From DQ towards DQG, one inequality at a time: InO, (5e, 5o)

The bond length is set to 1.95 Å. H is the Coulomb Hamiltonian of 5 electrons in the 5 natural orbitals of a ²A₁ CASSCF/def2-SVP (core potential on In) solution, with 12 inner orbitals (7 a₁, 1 a₂, 2 b₁, 2 b₂) kept full. This finite model is defined by its integrals in double precision, and its lower bounds say nothing about the continuum.

Orbitals (C2v labels; outer means beyond the valence shells):
1 (b₁), 2 (b₂): O 2pπ
3 (a₁): O 2pσ
4 (b₁), 5 (b₂): partly outer O pπ

The determinant Φ with occupations |22100⟩ and unpaired spins up lies at −263.9548 hartree. E is H's lowest doublet eigenvalue, in millihartree (mEh) from there, and −E will be called the correlation energy. Starting from the DQ lower bound, how much does each short violated inequality of type G buy?

Energy bounds are rounded outwards (lower ones down, upper ones up). The gaps and percentages that follow come from the printed numbers.

⟨H⟩ is linear in the one- and two-electron density matrices (the moments), so its minimum under conditions that every state obeys is a lower bound, here certified in interval arithmetic. The minimizing moments are called the optimum. With annihilators a, occupations n = a†a and their total N, ⟨B†B⟩ ≥ 0 for any linear combination B of monomials aa (D), a†a† (Q) or a†a (G). With S_z = S = 1/2, the sum rules are ⟨X(N↑ − 3)⟩ = ⟨X(N↓ − 2)⟩ = ⟨XS₊⟩ = 0 for X = 1 or a†a.

Full CI (19 ²A₁ functions) gives a state Ψ with the leading weights |22100⟩ 0.975, |11111⟩ 0.011, |02120⟩ 0.0061, |20102⟩ 0.0061, |12110⟩ 0.00072, |21101⟩ 0.00072 and occupations 1.976, 1.976, 1.000, 0.024, 0.024. Ψ proves E ≤ −51.457 and is numerically exact, so a lower bound's gap to that is its own slack. DQ gives E ≥ −178.8, a gap of 247% of the correlation energy, and DQG gives E ≥ −52.811 (2.6%, in 0.2 s). Each step below finds a few monomials that expose a violation in the last optimum, imposes the condition on all their combinations (a small block of its matrix), and minimizes again. Progress is given as a share of the way from DQ to DQG. Moments are uncertified, and those of the DQ optimum include the occupations 1.904, 1.904, 1.005, 0.094, 0.094.

Step 1. The optimum violates G on orbital 3 [O 2pσ]. For B = a†₃↑a₃↓, B†B = (1−n₃↑)n₃↓ = n₃↓ − n₃↑n₃↓ has the mean 0.001 in Ψ, but −0.032 in that optimum. Then E ≥ −175.7, up by 3.1, and 2.5% of the way.

Step 2. The optimum violates G on orbitals 1, 2 [O 2pπ] and 4, 5 [partly outer O pπ]. Take B₁ = a†₅↑a₂↑, B₂ = a†₄↓a₁↓ and B₃ = a†₁↑a₄↑.
rounded mean of | Ψ | after step 1
B₁†B₁ = n₂↑(1−n₅↑) = n₂↑ − n₂↑n₅↑ | 0.987 | 0.954
B₂†B₂ = n₁↓(1−n₄↓) = n₁↓ − n₁↓n₄↓ | 0.987 | 0.953
B₃†B₃ = (1−n₁↑)n₄↑ = n₄↑ − n₁↑n₄↑ | 0.012 | 0.046
B₁†B₂ = a†₂↑a₅↑a†₄↓a₁↓ = −a†₂↑a†₄↓a₅↑a₁↓ | 0.007 | 0.000
B₁†B₃ = a†₂↑a₅↑a†₁↑a₄↑ = a†₁↑a†₂↑a₅↑a₄↑ | −0.044 | −0.208
B₂†B₃ = a†₁↓a₄↓a†₁↑a₄↑ = a†₁↑a†₁↓a₄↓a₄↑ | −0.078 | −0.211
For B = B₁ + B₂ + 4B₃, the last column gives ⟨B†B⟩ = 0.954 + 0.953 + 16×0.046 + 2×0.000 − 8×0.208 − 8×0.211 = −0.709, against 1.204 in Ψ. Then E ≥ −160.3, up by 15.4, and 15% of the way.

Step 3. The optimum violates G on orbitals 1, 2 [O 2pπ] and 4, 5 [partly outer O pπ]. Take B₁ = a†₅↓a₂↓, B₂ = a†₁↑a₄↑ and B₃ = a†₂↑a₅↑.
rounded mean of | Ψ | after step 2
B₁†B₁ = n₂↓(1−n₅↓) = n₂↓ − n₂↓n₅↓ | 0.987 | 0.949
B₂†B₂ = (1−n₁↑)n₄↑ = n₄↑ − n₁↑n₄↑ | 0.012 | 0.048
B₃†B₃ = (1−n₂↑)n₅↑ = n₅↑ − n₂↑n₅↑ | 0.012 | 0.038
B₁†B₂ = a†₂↓a₅↓a†₁↑a₄↑ = a†₁↑a†₂↓a₅↓a₄↑ | −0.057 | −0.219
B₁†B₃ = a†₂↓a₅↓a†₂↑a₅↑ = a†₂↑a†₂↓a₅↓a₅↑ | −0.078 | −0.187
B₂†B₃ = a†₄↑a₁↑a†₂↑a₅↑ = −a†₂↑a†₄↑a₅↑a₁↑ | 0.009 | −0.019
For B = B₁ + 2B₂ + 2B₃, the last column gives ⟨B†B⟩ = 0.949 + 4×0.048 + 4×0.038 − 4×0.219 − 4×0.187 − 8×0.019 = −0.483, against 0.615 in Ψ. Then E ≥ −146.1, up by 14.2, and 26% of the way.

Step 4. The optimum violates G on orbitals 1, 2 [O 2pπ] and 4, 5 [partly outer O pπ]. Take B₁ = a†₅↑a₂↑, B₂ = a†₅↓a₂↓ and B₃ = a†₁↓a₄↓.
rounded mean of | Ψ | after step 3
B₁†B₁ = n₂↑(1−n₅↑) = n₂↑ − n₂↑n₅↑ | 0.987 | 0.959
B₂†B₂ = n₂↓(1−n₅↓) = n₂↓ − n₂↓n₅↓ | 0.987 | 0.958
B₃†B₃ = (1−n₁↓)n₄↓ = n₄↓ − n₁↓n₄↓ | 0.012 | 0.038
B₁†B₂ = a†₂↑a₅↑a†₅↓a₂↓ = −a†₂↑a†₅↓a₅↑a₂↓ | 0.005 | 0.000
B₁†B₃ = a†₂↑a₅↑a†₁↓a₄↓ = a†₁↓a†₂↑a₅↑a₄↓ | −0.057 | −0.224
B₂†B₃ = a†₂↓a₅↓a†₁↓a₄↓ = a†₁↓a†₂↓a₅↓a₄↓ | −0.046 | −0.186
For B = B₁ + B₂ + 4B₃, the last column gives ⟨B†B⟩ = 0.959 + 0.958 + 16×0.038 + 2×0.000 − 8×0.224 − 8×0.186 = −0.755, against 1.352 in Ψ. Then E ≥ −130.7, up by 15.4, and 38% of the way.

Step 5. The optimum violates G on orbitals 1, 2 [O 2pπ] and 4, 5 [partly outer O pπ]. Take B₁ = a†₄↑a₁↑, B₂ = a†₁↓a₄↓ and B₃ = a†₂↓a₅↓.
rounded mean of | Ψ | after step 4
B₁†B₁ = n₁↑(1−n₄↑) = n₁↑ − n₁↑n₄↑ | 0.987 | 0.951
B₂†B₂ = (1−n₁↓)n₄↓ = n₄↓ − n₁↓n₄↓ | 0.012 | 0.044
B₃†B₃ = (1−n₂↓)n₅↓ = n₅↓ − n₂↓n₅↓ | 0.012 | 0.027
B₁†B₂ = a†₁↑a₄↑a†₁↓a₄↓ = a†₁↑a†₁↓a₄↓a₄↑ | −0.078 | −0.172
B₁†B₃ = a†₁↑a₄↑a†₂↓a₅↓ = a†₁↑a†₂↓a₅↓a₄↑ | −0.057 | −0.180
B₂†B₃ = a†₄↓a₁↓a†₂↓a₅↓ = −a†₂↓a†₄↓a₅↓a₁↓ | 0.009 | −0.007
For B = B₁ + 2B₂ + 2B₃, the last column gives ⟨B†B⟩ = 0.951 + 4×0.044 + 4×0.027 − 4×0.172 − 4×0.180 − 8×0.007 = −0.229, against 0.615 in Ψ. Then E ≥ −125.2, up by 5.5, and 43% of the way.

Step 6. The optimum violates G on orbitals 1, 2 [O 2pπ] and 4, 5 [partly outer O pπ]. Take B₁ = a†₄↓a₁↓, B₂ = a†₁↑a₄↑ and B₃ = a†₂↓a₅↓.
rounded mean of | Ψ | after step 5
B₁†B₁ = n₁↓(1−n₄↓) = n₁↓ − n₁↓n₄↓ | 0.987 | 0.947
B₂†B₂ = (1−n₁↑)n₄↑ = n₄↑ − n₁↑n₄↑ | 0.012 | 0.043
B₃†B₃ = (1−n₂↓)n₅↓ = n₅↓ − n₂↓n₅↓ | 0.012 | 0.029
B₁†B₂ = a†₁↓a₄↓a†₁↑a₄↑ = a†₁↑a†₁↓a₄↓a₄↑ | −0.078 | −0.149
B₁†B₃ = a†₁↓a₄↓a†₂↓a₅↓ = a†₁↓a†₂↓a₅↓a₄↓ | −0.046 | −0.151
B₂†B₃ = a†₄↑a₁↑a†₂↓a₅↓ = −a†₂↓a†₄↑a₅↓a₁↑ | 0.007 | −0.022
For B = B₁ + 3B₂ + 3B₃, the last column gives ⟨B†B⟩ = 0.947 + 9×0.043 + 9×0.029 − 6×0.149 − 6×0.151 − 18×0.022 = −0.601, against 0.585 in Ψ. Then E ≥ −121.0, up by 4.2, and 46% of the way.

Step 7. The optimum violates G on orbitals 1, 2 [O 2pπ] and 4, 5 [partly outer O pπ]. Take B₁ = a†₄↑a₁↑, B₂ = a†₂↑a₅↑ and B₃ = a†₂↓a₅↓.
rounded mean of | Ψ | after step 6
B₁†B₁ = n₁↑(1−n₄↑) = n₁↑ − n₁↑n₄↑ | 0.987 | 0.960
B₂†B₂ = (1−n₂↑)n₅↑ = n₅↑ − n₂↑n₅↑ | 0.012 | 0.028
B₃†B₃ = (1−n₂↓)n₅↓ = n₅↓ − n₂↓n₅↓ | 0.012 | 0.027
B₁†B₂ = a†₁↑a₄↑a†₂↑a₅↑ = a†₁↑a†₂↑a₅↑a₄↑ | −0.044 | −0.136
B₁†B₃ = a†₁↑a₄↑a†₂↓a₅↓ = a†₁↑a†₂↓a₅↓a₄↑ | −0.057 | −0.146
B₂†B₃ = a†₅↑a₂↑a†₂↓a₅↓ = −a†₂↓a†₅↑a₅↓a₂↑ | 0.005 | −0.006
For B = B₁ + 3B₂ + 3B₃, the last column gives ⟨B†B⟩ = 0.960 + 9×0.028 + 9×0.027 − 6×0.136 − 6×0.146 − 18×0.006 = −0.345, against 0.687 in Ψ. Then E ≥ −117.9, up by 3.1, and 48% of the way.

Step 8. The optimum violates G on orbitals 1, 2 [O 2pπ] and 4, 5 [partly outer O pπ]. Take B₁ = a†₅↓a₂↓, B₂ = a†₁↓a₄↓ and B₃ = a†₂↑a₅↑.
rounded mean of | Ψ | after step 7
B₁†B₁ = n₂↓(1−n₅↓) = n₂↓ − n₂↓n₅↓ | 0.987 | 0.962
B₂†B₂ = (1−n₁↓)n₄↓ = n₄↓ − n₁↓n₄↓ | 0.012 | 0.037
B₃†B₃ = (1−n₂↑)n₅↑ = n₅↑ − n₂↑n₅↑ | 0.012 | 0.032
B₁†B₂ = a†₂↓a₅↓a†₁↓a₄↓ = a†₁↓a†₂↓a₅↓a₄↓ | −0.046 | −0.121
B₁†B₃ = a†₂↓a₅↓a†₂↑a₅↑ = a†₂↑a†₂↓a₅↓a₅↑ | −0.078 | −0.166
B₂†B₃ = a†₄↓a₁↓a†₂↑a₅↑ = −a†₂↑a†₄↓a₅↑a₁↓ | 0.007 | −0.013
For B = B₁ + 2B₂ + 3B₃, the last column gives ⟨B†B⟩ = 0.962 + 4×0.037 + 9×0.032 − 4×0.121 − 6×0.166 − 12×0.013 = −0.238, against 0.575 in Ψ. Then E ≥ −115.7, up by 2.2, and 50% of the way.

Step 9. The optimum violates G on orbitals 1, 2 [O 2pπ] and 4, 5 [partly outer O pπ]. Take B₁ = a†₅↓a₂↓, B₂ = a†₄↓a₁↓ and B₃ = a†₂↑a₅↑.
rounded mean of | Ψ | after step 8
B₁†B₁ = n₂↓(1−n₅↓) = n₂↓ − n₂↓n₅↓ | 0.987 | 0.962
B₂†B₂ = n₁↓(1−n₄↓) = n₁↓ − n₁↓n₄↓ | 0.987 | 0.951
B₃†B₃ = (1−n₂↑)n₅↑ = n₅↑ − n₂↑n₅↑ | 0.012 | 0.031
B₁†B₂ = a†₂↓a₅↓a†₄↓a₁↓ = −a†₂↓a†₄↓a₅↓a₁↓ | 0.009 | 0.006
B₁†B₃ = a†₂↓a₅↓a†₂↑a₅↑ = a†₂↑a†₂↓a₅↓a₅↑ | −0.078 | −0.157
B₂†B₃ = a†₁↓a₄↓a†₂↑a₅↑ = a†₁↓a†₂↑a₅↑a₄↓ | −0.057 | −0.158
For B = B₁ + B₂ + 5B₃, the last column gives ⟨B†B⟩ = 0.962 + 0.951 + 25×0.031 + 2×0.006 − 10×0.157 − 10×0.158 = −0.450, against 0.942 in Ψ. Then E ≥ −110.8, up by 4.9, and 54% of the way.

Step 10. The optimum violates G on orbitals 4, 5 [partly outer O pπ]. Take B₁ = a†₄↑a₄↓ and B₂ = a†₅↑a₅↓.
rounded mean of | Ψ | after step 9
B₁†B₁ = (1−n₄↑)n₄↓ = n₄↓ − n₄↑n₄↓ | 0.006 | 0.010
B₂†B₂ = (1−n₅↑)n₅↓ = n₅↓ − n₅↑n₅↓ | 0.006 | 0.003
B₁†B₂ = a†₄↓a₄↑a†₅↑a₅↓ = a†₄↓a†₅↑a₅↓a₄↑ | −0.001 | −0.014
In the last column the cross term's size exceeds the Cauchy–Schwarz limit √(0.010×0.003) = 0.005. For B = B₁ + B₂, ⟨B†B⟩ = 0.010 + 0.003 − 2×0.014 = −0.015, against 0.010 in Ψ. Then E ≥ −110.1, up by 0.7, and 55% of the way.

Some later steps, taken in the same way:
step | type | the block's lowest eigenvalue | E ≥ | of the way | gap over −E
15 | G | −0.0059 | −107.4 | 57% | 109%
20 | G | −0.0060 | −106.4 | 57% | 107%
30 | G | −0.0017 | −105.3 | 58% | 105%
40 | G | −0.0022 | −104.4 | 59% | 103%

At step 10, withdrawing the block of step 1, 2, 3, 4, 5, 6, 7, 8, 9 or 10 would cost under 0.1, 8.1, 4.9, 4.3, 2.5, 4.5, 4.5, 3.9, 5.0 or 0.7 mEh. After step 40, the whole matrix still has an eigenvalue of −0.10 in G.